Exactly solvable pieces for the spin-1 Heisenberg model on the simplex-decorated kagome lattice, J = (1/2, 1/3, 1, 1/4)

Spins 1 sit on the infinite kagome lattice with every site replaced by a fully connected group of sites, one for each of its bonds. Its 2D cell has twelve sites (A1 to A12), and A6(−1,1) is A6 shifted by (−1,1) cells. Each cell's 24 bonds form four symmetry classes:
class 1, J₁ = 1/2: A1–A3, A2–A5, A4–A8, A6–A12, A7–A10, A9–A11 (making dimers)
class 2, J₂ = 1/3: A1–A5, A2–A3, A4–A6, A7–A9, A8–A12, A10–A11 (making dimers)
class 3, J₃ = 1: A1–A2, A3–A5, A4–A12, A6–A8, A7–A11, A9–A10 (making dimers)
class 4, J₄ = 1/4: A1–A7, A2–A6(−1,1), A3–A4, A5–A9(0,1), A8–A10, A11–A12(−1,0) (making dimers)
H = Σ J Sᵢ·Sⱼ counts each bond once, with ħ = 1. Bound the ground-state energy per site, e.

Decimal bounds are rounded outwards (lower ones down, upper ones up). Gaps and percentages come from the printed numbers.

Let cₖ be the mean of ⟨S·S⟩ over class k. The classes have 1/2, 1/2, 1/2 and 1/2 bonds per site, so e = (1/4)c₁ + (1/6)c₂ + (1/2)c₃ + (1/8)c₄. An operator inequality on a small piece, averaged over its symmetry copies, constrains c₁, c₂, c₃ and c₄ in any state. Minimizing e under such constraints gives a lower bound. A piece's sites are numbered as listed, and a sum of spins shares its letter with its quantum number.

Single bonds allow −2 ≤ c₁, c₂, c₃, c₄ ≤ 1, so e ≥ −25/12, with the optimum c = (−2, −2, −2, −2).

Stars.
(a) On the two-arm star {A1, A2, A3}, K = S₂+S₃ and T = S₁+K give S₁·K = (1/2)T(T+1) − (1/2)K(K+1) − 1, with minimum −3 at (K, T) = (2, 1) (next −2 at (1, 0), then −1 at (1, 1) and (2, 2)). Its bonds 1–3 (class 1) and 1–2 (class 3) give c₁ + c₃ ≥ −3, which the last optimum's −4 violates.
(b) The two-arm star {A1, A2, A5} has the levels of (a). Its bonds 1–3 (class 2) and 1–2 (class 3) give c₂ + c₃ ≥ −3, which the last optimum's −4 violates.
(c) The two-arm star {A1, A2, A7} has the levels of (a). Its bonds 1–2 (class 3) and 1–3 (class 4) give c₃ + c₄ ≥ −3, which the last optimum's −4 violates.
(d) On the three-arm star {A1, A2, A3, A5}, K = S₂+S₃+S₄ and T = S₁+K give S₁·K = (1/2)T(T+1) − (1/2)K(K+1) − 1, with minimum −4 at (K, T) = (3, 2) (next −3 at (2, 1), then −2 at (1, 0)). Its bonds 1–3 (class 1), 1–4 (class 2) and 1–2 (class 3) give c₁ + c₂ + c₃ ≥ −4, which the last optimum's −6 violates.
By (a), (b), (c) and (d), e = (5/24)(c₁ + c₃) + (1/8)(c₂ + c₃) + (1/8)(c₃ + c₄) + (1/24)(c₁ + c₂ + c₃) ≥ −5/8 − 3/8 − 3/8 − 1/6 = −37/24, now at c = (−1, −1, −2, −1).

Simplices.
(e) On the tetrahedron {A1, A2, A3, A5}, T = S₁+S₂+S₃+S₄ gives S₁·S₂ + S₁·S₃ + S₁·S₄ + S₂·S₃ + S₂·S₄ + S₃·S₄ = (1/2)T(T+1) − 4, with minimum −4 at T = 0 (next −3 at 1, then −1 at 2). Its bonds 1–3, 2–4 (class 1), 1–4, 2–3 (class 2) and 1–2, 3–4 (class 3) give 2c₁ + 2c₂ + 2c₃ ≥ −4, which the last optimum's −8 violates.
By c₃ ≥ −2, (a), (c) and (e), e = (1/8)c₃ + (1/12)(c₁ + c₃) + (1/8)(c₃ + c₄) + (1/12)(2c₁ + 2c₂ + 2c₃) ≥ −1/4 − 1/4 − 3/8 − 1/3 = −29/24, now at c = (−1, 1, −2, −1).

Complete multipartite pieces gain nothing, as c = (−1, 1, −2, −1) still satisfies all 3 inequalities kept for these pieces, which aren't listed here.

Pieces with weighted inner bonds gain nothing, as c = (−1, 1, −2, −1) still satisfies all 57 inequalities kept for these pieces, which aren't listed here.

Trial states give upper bounds.
Put A2, A3, A7, A8, A9 and A12 down and A1, A4, A5, A6, A10 and A11 up in every cell. Then 6 of 6, 0 of 6, 6 of 6 and 6 of 6 bonds are antiparallel, so c = (−1, 1, −1, −1) and e ≤ −17/24 < −0.7083.
On each antiparallel bond of class 3, with i up and j down, now apply exp(−2iθ SˣᵢSʸⱼ), and write s = sin θ, u = cos θ. These gates commute, and a partner of spin S shortens a site's mean spin by u^(2S). Summing 2S over a site's partners gives m = 2. With g = uᵐ⁻¹, a gated bond's ⟨S·S⟩ is multiplied by gᵢgⱼ + s(gᵢ + gⱼ), and any other's by u^(2S) for each partner that its ends don't share:
  c₁ = −u⁴
  c₂ = u⁴
  c₃ = −u² − 2su
  c₄ = −u⁴
At s = 0.42, c ≈ (−0.6783, 0.6783, −1.5859, −0.6783) and e ≤ −0.9342.
Or isolate the bonds {A1, A2}, {A3, A5}, {A4, A12}, {A6, A8}, {A7, A11} and {A9, A10}, repeated in every cell. Rotation-averaged ground states make all other bonds vanish. So e ≤ (−6 × 2)/12 = −1.

Each row keeps the pieces above it, except in the last column. Gaps run from the exact fractions above to the −1 of the product of pieces, relative to its magnitude.
pieces added | inequalities kept for these pieces (the strongest for each left side) | e ≥ | gap | e ≥ from these and single bonds
single bonds | 8 | −2.0834 | 108% | −2.0834
stars | 11 | −1.5417 | 54% | −1.5417
simplices | 1 | −1.2084 | 21% | −1.3334
complete multipartite pieces | 3 | −1.2084 | 21% | −1.6667
pieces with weighted inner bonds | 57 | −1.2084 | 21% | −1.2084
The last column also rests on:
  2c₂ + 2c₃ ≥ −6, from equal weights on the square {A1, A3, A2, A5} (opposite corners first)
  2c₁ + 2c₃ ≥ −6, from equal weights on the square {A1, A5, A2, A3} (opposite corners first)
  c₁ + c₂ + 2c₃ ≥ −4, from weights 2 (2–3) and 1 (1–2, 1–3) on the triangle {A1, A3, A5}
  2c₁ + c₂ + 2c₃ + 2c₄ ≥ −7, from weights 2 (1–2, 1–3, 1–4) and 1 (3–4) on the tailed triangle {A1, A7, A2, A3}
  for simplices, e = (1/12)(−c₂) + (1/4)c₃ + (1/8)c₄ + (1/8)(2c₁ + 2c₂ + 2c₃) ≥ −1/12 − 1/2 − 1/4 − 1/2 = −4/3
  for complete multipartite pieces, e = (1/12)c₃ + (1/8)c₄ + (1/12)(2c₂ + 2c₃) + (1/8)(2c₁ + 2c₃) ≥ −1/6 − 1/4 − 1/2 − 3/4 = −5/3
  for pieces with weighted inner bonds, e = (1/48)(−c₂) + (1/8)c₃ + (1/8)(c₁ + c₂ + 2c₃) + (1/16)(2c₁ + c₂ + 2c₃ + 2c₄) ≥ −1/48 − 1/4 − 1/2 − 7/16 = −29/24
Of the inequalities kept in all rows together, 63 aren't printed above, as no bound in the table needs them.

So −1.2084 ≤ e ≤ −1.0000. The product of pieces, with c = (0, 0, −2, 0), leaves slack 0 in c₃ ≥ −2, 1 in (a), 1 in (c) and 0 in (e). Multiplied by 1/8, 1/12, 1/8 and 1/12, that is 0%, 40%, 60% and 0% of the gap of 5/24. With e ≤ −1, single bonds and the lettered inequalities force c₂ ≥ −1.200; c₃ ≤ −0.750; c₄ ≤ 0.667.

Varying J₄ alone also uses:
  2c₁ + c₂ + 2c₃ + 2c₄ ≥ −7, as above
  3c₁ + 3c₂ + 3c₃ + 2c₄ ≥ −8, from weights 2 (1–2, 1–3, 1–4, 1–5) and 1 (3–4, 3–5, 4–5) on the 5-site piece {A1, A7, A2, A3, A5}
The bound is then a broken line:
J₄ | optimal c | e ≥
0 to 17/18 | (−1, 1, −2, −1) | −13/12 − (1/2)J₄
17/18 to 2 | (−2/3, 1/3, −1, −2) | −11/18 − J₄